Freezing one spin at a time: a lower bound for a C₁₃H₁₃ cation with one hexagon in the Hubbard model

The neutral parent is C₁₃H₁₃, with the SMILES [CH2]C(=C)C1=CC(=C)C=CC1=CC=C. Its 13 carbons, numbered in that order, have one π orbital each, and the 13 bonds are 1–2–3, 4–5–6–7, 8–9–10–11–12–13, 2–4, 4–10 and 6–8. The Hamiltonian is H = −t Σ hᵢⱼ + U Σ nᵢ↑nᵢ↓, where hᵢⱼ = Σσ (c†ᵢσ cⱼσ + h.c.) hops along a bond. Here t = 1 and U = 1, so energies are in units of t.

We bound E₀, the lowest energy of this finite lattice model with 12 π electrons, from below using only 13×13 matrices.

Bounds are rounded outwards (lower ones down, upper ones up), unless marked “about”. Gaps and percentages come from the printed numbers.

The Hückel levels are ±2.328, ±1.699, ±1.641, ±1.117, ±0.836, ±0.233 and 0, so 12 free electrons close a shell below a gap of 0.233. Minimizing the one-body part and the interaction separately gives about −15.71. From above, the best determinant found, with Sᶻ = 1, gives −12.887 and a matrix-product state of bond dimension 200 gives E₀ ≤ −13.082, a correlation energy of 0.195.

Every multiplet has a state with six electrons of each spin. Write H = H↑ + H↓, where H↑ has the up spins' one-body terms and half of the interaction. The down electrons don't move in H↑ (a Falicov–Kimball model), so its minimum is found by freezing them on six atoms, raising those by 0.5, and filling the lowest six levels. H↓ has the same minimum. There are 1,716 patterns, in 1,254 symmetry classes, and all were bounded in interval arithmetic in 0.09 s. These are the lowest eight and the highest two. A bond is cut if just one of its ends holds a frozen electron.

frozen on | equivalent patterns | bonds cut | moving electrons there | energy ≥
{1, 3, 4, 9, 11, 13} | 1 | 10 | 1.77 | −6.8042
{1, 3, 6, 9, 11, 13} | 1 | 10 | 1.80 | −6.7943
{1, 3, 4, 6, 11, 13} | 1 | 11 | 1.81 | −6.7934
{1, 3, 5, 7, 8, 10} | 1 | 10 | 1.83 | −6.7862
{1, 3, 5, 7, 8, 12} | 1 | 9 | 1.83 | −6.7831
{1, 3, 7, 8, 10, 12} | 1 | 10 | 1.84 | −6.7802
{1, 3, 5, 7, 10, 12} | 1 | 10 | 1.87 | −6.7732
{1, 3, 4, 8, 11, 13} | 1 | 10 | 1.88 | −6.7713
{4, 5, 8, 9, 12, 13} | 1 | 6 | 2.78 | −6.4064
{4, 5, 8, 9, 10, 11} | 1 | 4 | 2.81 | −6.4018

With {1, 3, 4, 9, 11, 13} frozen, the filled levels are −2.153, −1.597, −1.413, −0.923, −0.623 and −0.094, and the next is 0.500. Before rounding, the filled levels add up to the table's first energy, so E₀ ≥ 2×(−6.8042) = −13.6084. That closes 80% of the distance from −15.71 to the upper bound and leaves 270% of the correlation energy.

Nothing yet makes the frozen and the moving electrons share one density, as the two spins do at Sᶻ = 0 in any multiplet. Adding Σ wᵢ(nᵢ↑ − nᵢ↓) to H↑ and subtracting it from H↓ leaves H unchanged, and keeps the halves mirror images. A moving electron now pays wᵢ and a frozen one −wᵢ. The table gives mean densities per spin and atom for the pattern above, each rounded on its own, and tuned values of w, with w₁ = 0.

equivalent atoms | frozen | moving | trial state | w
1, 3 | 1 | 0.19 | 0.49 | 0
2 | 0 | 0.58 | 0.50 | 0.1
4 | 1 | 0.39 | 0.47 | 0.09
5 | 0 | 0.63 | 0.47 | 0.08
6 | 0 | 0.49 | 0.48 | 0.09
7 | 0 | 0.71 | 0.39 | 0.03
8 | 0 | 0.62 | 0.47 | 0.08
9 | 1 | 0.38 | 0.47 | 0.09
10 | 0 | 0.60 | 0.47 | 0.09
11 | 1 | 0.32 | 0.41 | 0.04
12 | 0 | 0.60 | 0.48 | 0.08
13 | 1 | 0.29 | 0.41 | 0.05

lowest patterns now | bonds cut | filled levels' sum ≥ | Σw over the pattern | energy ≥
{1, 3, 4, 6, 9, 12} | 12 | −6.3222 | 0.35 | −6.6722
{2, 5, 7, 8, 11, 13} | 11 | −6.2912 | 0.38 | −6.6712
{1, 3, 4, 6, 9, 13} | 11 | −6.3508 | 0.32 | −6.6708
{1, 3, 4, 6, 9, 10} | 9 | −6.3084 | 0.36 | −6.6684
{1, 2, 5, 7, 8, 10} | 10 | −6.2882 | 0.38 | −6.6682
{5, 7, 8, 10, 11, 13} | 9 | −6.2977 | 0.37 | −6.6677

So E₀ ≥ 2×(−6.6722) = −13.3444, and the gap shrinks by 50%, to 135% of the correlation energy. For other U and electron numbers N the same steps give:

U | N | a lowest pattern at w = 0 | bonds cut | E₀ ≥ | with tuned w | E₀ ≤ (determinant)
−4 | 12 | {2, 5, 7, 8, 10, 12} | 13 | −32.513 | −32.296 | −30.003
0.5 | 12 | {1, 3, 4, 9, 11, 13} | 10 | −14.567 | −14.398 | −14.274
2 | 12 | {1, 3, 4, 9, 11, 13} | 10 | −12.065 | −11.638 | −10.424
4 | 12 | {1, 3, 4, 9, 11, 13} | 10 | −9.920 | −9.299 | −6.867
8 | 12 | {1, 3, 4, 9, 11, 13} | 10 | −7.599 | −6.981 | −4.238
16 | 12 | {1, 3, 4, 9, 11, 13} | 10 | −5.769 | −5.343 | −2.980
1 | 10 | {1, 3, 7, 11, 13} | 6 | −14.106 | −13.440 | −13.197
1 | 14 | {2, 5, 6, 7, 8, 10, 12} | 10 | −12.609 | −12.345 | −11.887